Sturmian bounds for H₅⁴⁺ as a piece of the face-centred cubic lattice

Nuclei 1–5, each of charge 1, are fixed at (0,1,1), (1,1,0), (2,0,0), (3,0,1) and (4,1,1), in units of 2/√2. An electron in ℝ³, at distances r₁, …, r₅ from them, has H = −½Δ − 1/r₁ − … − 1/r₅ in atomic units. We enclose its ground energy E.

Bounds are rounded outwards (lower ones down, upper ones up), and the ratios Mv/v up for E's lower bound and down for its upper one. Gaps and percentages of −E come from the printed bounds.

The point group C₂ makes the sites within {1,5} and {2,4} equivalent. The table gives the distances Rᵢⱼ, the potential of the other charges Zⱼ, and ⟨H⟩ (rounded up) in each nucleus's own 1s orbital. Distances, overlaps and matrices are shown rounded, but used unrounded.
site | to 1 | to 2 | to 3 | to 4 | to 5 | Σ Zⱼ/Rᵢⱼ | 1s energy
1 | 0 | 2 | 3.46 | 4.47 | 5.66 | 1.19 | −1.66
2 | 2 | 0 | 2 | 3.46 | 4.47 | 1.51 | −1.95
3 | 3.46 | 2 | 0 | 2 | 3.46 | 1.58 | −2.01
Site 3 gives E ≤ −2.01, and merging all 5 units of charge gives E ≥ −12.5.

In the inner product of −½Δ + k²/2, k/rᵢ = Σₙ Pᵢₙ/n, where Pᵢₙ projects on the n² Sturmians of shell n about site i (hydrogen orbitals, all with exponent k). So H ≥ −k²/2 exactly when K = Σ ZᵢPᵢₙ/n is at most k (Birman–Schwinger). Past shell N, replacing 1/n by 1/(N+1) raises K and gives a lower bound on E, while replacing it by 0 gives an upper bound. As Σₙ Pᵢₙ = 1, either leaves a finite matrix.

For N = 1, K ≤ 2.5 + ½Σ ZᵢPᵢ₁, and that sum's nonzero eigenvalues are those of Mᵢⱼ = S(Rᵢⱼ)Zⱼ, with the overlap S(R) = (1+kR)e^(−kR). For a positive v, the top one lies between the least and greatest (Mv)ᵢ/vᵢ (Collatz–Wielandt). At k = 3.05, S(2) = 0.016 and the rest are under 0.0005. Here are M, with its columns summed over equivalent sites, and a v:
M | 1,5 | 2,4 | 3 | v | Mv/v
1 | 1.000 | 0.016 | <0.001 | 1 | 1.017
2 | 0.016 | 1.000 | 0.016 | 1 | 1.033
3 | 0.001 | 0.032 | 1 | 1 | 1.033
So K ≤ 2.5 + 1.033/2 ≤ 3.05, and E ≥ −4.65125.
For the upper bound, K ≥ Σ ZᵢPᵢ₁. At k = 1.42, S(2) = 0.224, S(3.46) = 0.043, S(4.47) = 0.013 and S(5.66) = 0.0029. Here are M, with its columns summed over equivalent sites, and a v:
M | 1,5 | 2,4 | 3 | v | Mv/v
1 | 1.003 | 0.237 | 0.043 | 2 | 1.423
2 | 0.237 | 1.043 | 0.224 | 3 | 1.425
3 | 0.086 | 0.449 | 1 | 3 | 1.506
So K reaches 1.423 ≥ 1.42, and E ≤ −1.0082.

More shells, with k tuned, give these bounds in interval arithmetic. Only functions invariant under C₂ are needed, as the ground state is positive.
N | functions | tail 5/(N+1) | lower | upper | gap/(−E) | time
1 | 3 | 5/2 | −4.55 | −1.03 | 159% | 50 ms
2 | 13 | 5/3 | −2.91 | −1.42 | 67% | 30 ms
3 | 36 | 5/4 | −2.44 | −1.76 | 31% | 30 ms
4 | 76 | 1 | −2.30 | −1.99 | 14% | 40 ms
6 | 229 | 5/7 | −2.234 | −2.170 | 2.9% | 0.1 s
8 | 512 | 5/9 | −2.222 | −2.198 | 1.1% | 0.4 s
12 | 1628 | 5/13 | −2.2162 | −2.2088 | 0.34% | 4.9 s
From N = 8 to 12 the gap falls like N^−2.9. The upper bound passes site 3's −2.01 by N = 6. An uncertified Ritz calculation in 251 Gaussians gives −2.2135.

A cut only misprices the weight beyond it. Here, uncertified, are the N = 12 trial state's weights ⟨Pᵢₙ⟩ in percent, the Gaussians' ⟨1/rᵢ⟩ = −∂E/∂Zᵢ, and the same derivative of the N = 2 lower bound.
site | n=1 | 2 | 3 | 4 | 5 | 6 | n>6 | ⟨1/rᵢ⟩ | at N=2
1 | 2.6 | 7.4 | 17.8 | 25.1 | 21.6 | 13.0 | 12.5 | 0.350 | 0.819
2 | 20.7 | 23.3 | 24.1 | 18.0 | 7.3 | 2.7 | 3.9 | 0.630 | 1.10
3 | 38.8 | 31.9 | 17.7 | 7.8 | 1.8 | 0.5 | 1.5 | 0.842 | 1.24
So ⟨−½Δ⟩ ≈ −2.214 + 2×0.350 + 2×0.630 + 0.842 ≈ 0.59. Cutting only some sites from 8 shells to 2 drops the lower bound from −2.222 to −2.565 for {1,5} (16% of −E), −2.358 for {2,4} (6.2%) and −2.249 for {3} (1.2%).

Taking one nucleus away, with the others fixed, releases its repulsion less the rise in E:
removed | N | new E | repulsion lost | net energy released
1 | 11 | [−1.9178, −1.9115] | [1.1890, 1.1891] | [0.884, 0.899]
2 | 8 | [−1.798, −1.775] | [1.5122, 1.5123] | [1.071, 1.102]
3 | 11 | [−1.621, −1.610] | [1.5773, 1.5774] | [0.971, 0.990]
Losing nucleus 2 provably releases most among these.